Building the Kantorovich potential of four electrons on 9 sites of a diamond lattice

A finite lattice model has four electrons, at most one per site. With coordinates in units of 1/√3, the sites are A (4,0,0), B (2,2,0), C (3,1,1), D (1,3,1), E (0,2,2), F (1,1,3), G (0,0,4), H (2,2,4), J (3,1,5). The screened pair energy 200 exp(−r/5)/r is rounded to w = 164, 88, 71, 55, 48, 40, 37, 32 at squared distances r² = 1, 8/3, 11/3, 16/3, 19/3, 8, 9, 32/3. The mean occupations are ρ = A 0.5, B 0.6, C 0.6, D 0.5, E 0.7, F 0.2, G 0.4, H 0.3, J 0.2. A plan is a mixture of configurations (lists of occupied sites) with these means, and V is the least mean repulsion of any plan. No quantum state with these occupations has less.

The pair energies are
   B   C   D   E   F   G   H   J
A 88 164  48  40  48  32  40  37
B    164 164  88  71  40  55  37
C         88  71  88  48  71  55
D            164  88  48  71  40
E                164  88  88  48
F                    164 164  88
G                         88  71
H                            164

Given any potential u on the sites, call a configuration's repulsion minus its sum of u its net energy. If c is the lowest of the 126 net energies, averaging gives V ≥ c + Σ u_i ρ_i. Start from u = 0. The lowest configuration is ADGJ, so V ≥ c = 48 + 32 + 37 + 48 + 40 + 71 = 276.

If every lowest configuration has at most k electrons in a set S, but ρ(S) > k, raising u on S by δ gains δ(ρ(S) − k), until a fuller configuration ties. Each step scans many sets for an S with a large gain. It lists the configurations that are lowest, then one that ties with them soonest and its present net energy.
1. S = BCDEF has ρ = 2.6 but gets 1 from ADGJ. ABEJ has 2 there, at 338, so δ = 62. Now u = (0, 62, 62, 62, 62, 62, 0, 0, 0), c = 214, V ≥ 375.2.
2. S = BCDEH has ρ = 2.7 but gets at most 2 from ABEJ, ADGJ. ABEH has 3 there, at 399 − 62 − 62 = 275, so δ = 61. Now u = (0, 123, 123, 123, 123, 62, 0, 61, 0), c = 92, V ≥ 417.9.
3. S = ABCDEFG has ρ = 3.5 but gets 3 from ABEH, ABEJ. ABEG has 4 there, at 376 − 123 − 123 = 130, so δ = 38. Now u = (38, 161, 161, 161, 161, 100, 38, 61, 0), c = −22, V ≥ 436.9.
4. S = ACF has ρ = 1.3 but gets 1 from ABEG, ABEH, ABEJ, BCEG. ACDF has 3 there, at 524 − 38 − 161 − 161 − 100 = 64, so δ = 86/2 = 43. Now u = (81, 161, 204, 161, 161, 143, 38, 61, 0), c = −65, V ≥ 449.8.
5. S = BD has ρ = 1.1 but gets 1 from ABEG, ABEH, ABEJ, ACDF, BCEG. ABDF has 2 there, at 507 − 81 − 161 − 161 − 143 = −39, so δ = 26. Now u = (81, 187, 204, 187, 161, 143, 38, 61, 0), c = −91, V ≥ 452.4.
6. S = DGHJ has ρ = 1.4 but gets 1 from ABDF, ABEG, ABEH, ABEJ, ACDF, BCEG. CDFJ has 2 there, at 447 − 204 − 187 − 143 = −87, so δ = 4. Now u = (81, 187, 204, 191, 161, 143, 42, 65, 4), c = −95, V ≥ 454.
7. S = DEFGH has ρ = 2.1 but gets at most 2 from ABDF, ABEG, ABEH, ABEJ, ACDF, BCEG, CDFJ. CDEG has 3 there, at 507 − 204 − 191 − 161 − 42 = −91, so δ = 4. Now u = (81, 187, 204, 195, 165, 147, 46, 69, 4), c = −103, V ≥ 454.4.
8. S = ABCDGHJ has ρ = 3.1 but gets 3 from ABDF, ABEG, ABEH, ACDF, BCEG, CDEG, CDFJ. CDGH has 4 there, at 414 − 204 − 195 − 46 − 69 = −100, so δ = 3. Now u = (84, 190, 207, 198, 165, 147, 49, 72, 7), c = −112, V ≥ 454.7.
9. S = ABCDEJ has ρ = 3.1 but gets at most 3 from ABDF, ABEG, ABEH, ACDF, BCEG, CDEG, CDFJ, CDGH. CDEJ has 4 there, at 466 − 207 − 198 − 165 − 7 = −111, so δ = 1. Now u = (85, 191, 208, 199, 166, 147, 49, 72, 8), c = −115, V ≥ 454.8.
10. S = ABCDGHJ has ρ = 3.1 but gets 3 from ABDF, ABEG, ABEH, ACDF, BCEG, CDEG, CDEJ, CDFJ. CDGH has 4 there, at 414 − 208 − 199 − 49 − 72 = −114, so δ = 1. Now u = (86, 192, 209, 200, 166, 147, 50, 73, 9), c = −118, V ≥ 454.9.

The lowest configurations can now be mixed into ρ, and such a plan attains the bound:
probability | configuration | repulsion | sum of u
0.2 | ABEH | 88 + 40 + 40 + 88 + 55 + 88 = 399 | 517
0.2 | BCEG | 164 + 88 + 40 + 71 + 48 + 88 = 499 | 617
0.2 | CDEJ | 88 + 71 + 55 + 164 + 40 + 48 = 466 | 584
0.1 | ABDF | 88 + 48 + 48 + 164 + 71 + 88 = 507 | 625
0.1 | ABEG | 88 + 40 + 32 + 88 + 40 + 88 = 376 | 494
0.1 | ACDF | 164 + 48 + 48 + 88 + 88 + 88 = 524 | 642
0.1 | CDGH | 88 + 48 + 71 + 48 + 71 + 88 = 414 | 532
Hence V = 0.2·399 + 0.2·499 + 0.2·466 + 0.1·507 + 0.1·376 + 0.1·524 + 0.1·414 = 454.9, which is 158.75 below the mean field, Σ_{i<j} w_ij ρ_i ρ_j = 613.65. Relative to that 158.75, the gap was 113% initially, 23% after step 2, 1.6% after step 5, 0.13% after step 8 and 0.063% after step 9.

An error in the potential leaves the bound valid, at this price:
change | a lowest configuration | change in c | change in Σ u_i ρ_i | loss
u_E + 5 | ABEG | −5 | 3.5 | 1.5
u_E − 5 | ABDF | 0 | −3.5 | 3.5
u_C + 5 | ACDF | −5 | 3 | 2
u_C − 5 | ABDF | 0 | −3 | 3
u_D + 5 | ABDF | −5 | 2.5 | 2.5
u_D − 5 | ABEG | 0 | −2.5 | 2.5
u_H + 5 | ABEH | −5 | 1.5 | 3.5
u_H − 5 | ABDF | 0 | −1.5 | 1.5